Testing a bound from the variance for a particle on the 3-sphere

(a) A particle on the unit 3-sphere has H = −∇² + V with V = −2 cos θ (ħ²/2m = 1), where θ is the angle from a pole. E₀ is its lowest energy. The ground state has no node, so work among functions of θ alone. Here ∇²ψ = ψ″ + 2ψ′ cot θ, with weight sin²θ. With c = cos θ ∈ [−1, 1], V = −2c. The state ψ = 1 + c/4 has mean energy η and variance σ². Let C = η − σ. Prove or refute the claim E₀ ≥ C.
(b) As in (a), with V = −6 cos θ (which becomes −6c).

Bounds are rounded outwards (lower ones down, upper ones up), and in the proof C is rounded towards E₀. Gaps and percentages come from the rounded numbers as printed.

(a) For ψ = 1 + c/4, Hψ = −c²/2 − 5c/4. Averaging over the normalized measure, ⟨cⁿ⁺²⟩/⟨cⁿ⟩ = (n + 1)/(n + 4) and odd moments vanish, so ⟨c²⟩ = 1/4 and ⟨c⁴⟩ = 1/8. Then
  ‖ψ‖² = ⟨c²/16 + c/2 + 1⟩ = 1/64 + 1 = 65/64
  (ψ, Hψ) = ⟨−c³/8 − 13c²/16 − 5c/4⟩ = −13/64
  ‖Hψ‖² = ⟨c⁴/4 + 5c³/4 + 25c²/16⟩ = 1/32 + 25/64 = 27/64
so η = (−13/64)/(65/64) = −1/5 and σ² = (27/64)/(65/64) − (1/5)² = 122/325. So C = −1/5 − √(122/325) = −1/5 − √1586/65 < −0.81268. Some point of the spectrum lies within σ of η, but it need not be the lowest.

For real W(θ), integrating ‖ψ′ + Wψ‖² by parts gives H = A†A + U, with A = d/dθ + W and U = V + div W − W², where div W = W′ + 2W cot θ. As A†A ≥ 0, E₀ ≥ inf U, and a number lies under U if the difference can be written with no negative term. With W = a sin θ, U = a²c² + (3a − 2)c − a², and inf U is largest near a = 0.587. For W = (3/5) sin θ,
  div W = 9c/5 and W² = 9/25 − 9c²/25
  U = 9c²/25 − c/5 − 9/25
  U + 2/5 = 9c²/25 − c/5 + 1/25 = (9/25)(c − 5/18)² + 11/900 ≥ 0
so E₀ ≥ −2/5 = −0.4. That exceeds C, so the claim is true here.

Upper bound. The mean energy of any trial state is at least E₀. Take ψ = 1 + 2c/3, so that ψ′ = −(2/3) sin θ. Averaging over the normalized measure, ⟨cⁿ⁺²⟩/⟨cⁿ⟩ = (n + 1)/(n + 4) and odd moments vanish, so ⟨c²⟩ = 1/4. Then
  norm = ⟨4c²/9 + 4c/3 + 1⟩ = 1/9 + 1 = 10/9
  kinetic = ⟨−4c²/9 + 4/9⟩ = −1/9 + 4/9 = 1/3
  potential = ⟨−8c³/9 − 8c²/3 − 2c⟩ = −2/3
and E₀ ≤ (1/3 − 2/3)/(10/9) = −3/10 = −0.3.

A more flexible state does better. Take ψ = 1 + 2c/3 + c²/6, so that ψ′ = (−c/3 − 2/3) sin θ. With ⟨c⁴⟩ = 1/8 as well,
  norm = ⟨c⁴/36 + 2c³/9 + 7c²/9 + 4c/3 + 1⟩ = 1/288 + 7/36 + 1 = 115/96
  kinetic = ⟨−c⁴/9 − 4c³/9 − c²/3 + 4c/9 + 4/9⟩ = −1/72 − 1/12 + 4/9 = 25/72
  potential = ⟨−c⁵/18 − 4c⁴/9 − 14c³/9 − 8c²/3 − 2c⟩ = −1/18 − 2/3 = −13/18
and E₀ ≤ (25/72 − 13/18)/(115/96) = −36/115 < −0.31304.

So −0.40000 ≤ E₀ ≤ −0.31304, a gap of 5.1% of the zero-point energy (1.69). Numerically (uncertified) E₀ ≈ −0.313280. On the same scale the lower bound misses it by 5.1%, and the upper bounds −0.30000 and −0.31304 by 0.79% and 0.014%. C ≈ −0.812686 lies below the numerical E₀ by 30% of that scale. The next level in this sector is near 3.11, against η ≈ −0.200.

(b) For ψ = 1 + c/4, (H + 1)ψ = −3c²/2 − 5c + 1. Averaging over the normalized measure, ⟨cⁿ⁺²⟩/⟨cⁿ⟩ = (n + 1)/(n + 4) and odd moments vanish, so ⟨c²⟩ = 1/4 and ⟨c⁴⟩ = 1/8. Then
  ‖ψ‖² = ⟨c²/16 + c/2 + 1⟩ = 1/64 + 1 = 65/64
  (ψ, (H + 1)ψ) = ⟨−3c³/8 − 11c²/4 − 19c/4 + 1⟩ = −11/16 + 1 = 5/16
  ‖(H + 1)ψ‖² = ⟨9c⁴/4 + 15c³ + 22c² − 10c + 1⟩ = 9/32 + 11/2 + 1 = 217/32
so η = −1 + (5/16)/(65/64) = −9/13 and σ² = (217/32)/(65/64) − (4/13)² = 5562/845. So C = −9/13 − √(5562/845) < −3.257.

With W = a sin θ, U = a²c² + (3a − 6)c − a², and inf U is largest near a = 1.32. For W = (4/3) sin θ,
  div W = 4c and W² = 16/9 − 16c²/9
  U = 16c²/9 − 2c − 16/9
  U + 19/8 = 16c²/9 − 2c + 43/72 = (16/9)(c − 9/16)² + 5/144 ≥ 0
so E₀ ≥ −19/8 = −2.375. That exceeds C, so the claim is true here.

Upper bound. Take ψ = 1 + c, so that ψ′ = −sin θ. Averaging over the normalized measure, ⟨cⁿ⁺²⟩/⟨cⁿ⟩ = (n + 1)/(n + 4) and odd moments vanish, so ⟨c²⟩ = 1/4. Then
  norm = ⟨c² + 2c + 1⟩ = 1/4 + 1 = 5/4
  kinetic = ⟨−c² + 1⟩ = −1/4 + 1 = 3/4
  potential = ⟨−6c³ − 12c² − 6c⟩ = −3
and E₀ ≤ (3/4 − 3)/(5/4) = −9/5 = −1.8.

A more flexible state does better. Take ψ = 1 + 5c/3 + c², so that ψ′ = (−2c − 5/3) sin θ. With ⟨c⁴⟩ = 1/8 as well,
  norm = ⟨c⁴ + 10c³/3 + 43c²/9 + 10c/3 + 1⟩ = 1/8 + 43/36 + 1 = 167/72
  kinetic = ⟨−4c⁴ − 20c³/3 + 11c²/9 + 20c/3 + 25/9⟩ = −1/2 + 11/36 + 25/9 = 31/12
  potential = ⟨−6c⁵ − 20c⁴ − 86c³/3 − 20c² − 6c⟩ = −5/2 − 5 = −15/2
and E₀ ≤ (31/12 − 15/2)/(167/72) = −354/167 < −2.119.

So −2.375 ≤ E₀ ≤ −2.119, a gap of 6.6% of the zero-point energy (3.86). Numerically (uncertified) E₀ ≈ −2.1409. On the same scale the lower bound misses it by 6.1%, and the upper bounds −1.800 and −2.119 by 8.8% and 0.57%. C ≈ −3.2579 lies below the numerical E₀ by 29% of that scale. The next level in this sector is near 3.35, against η ≈ −0.692.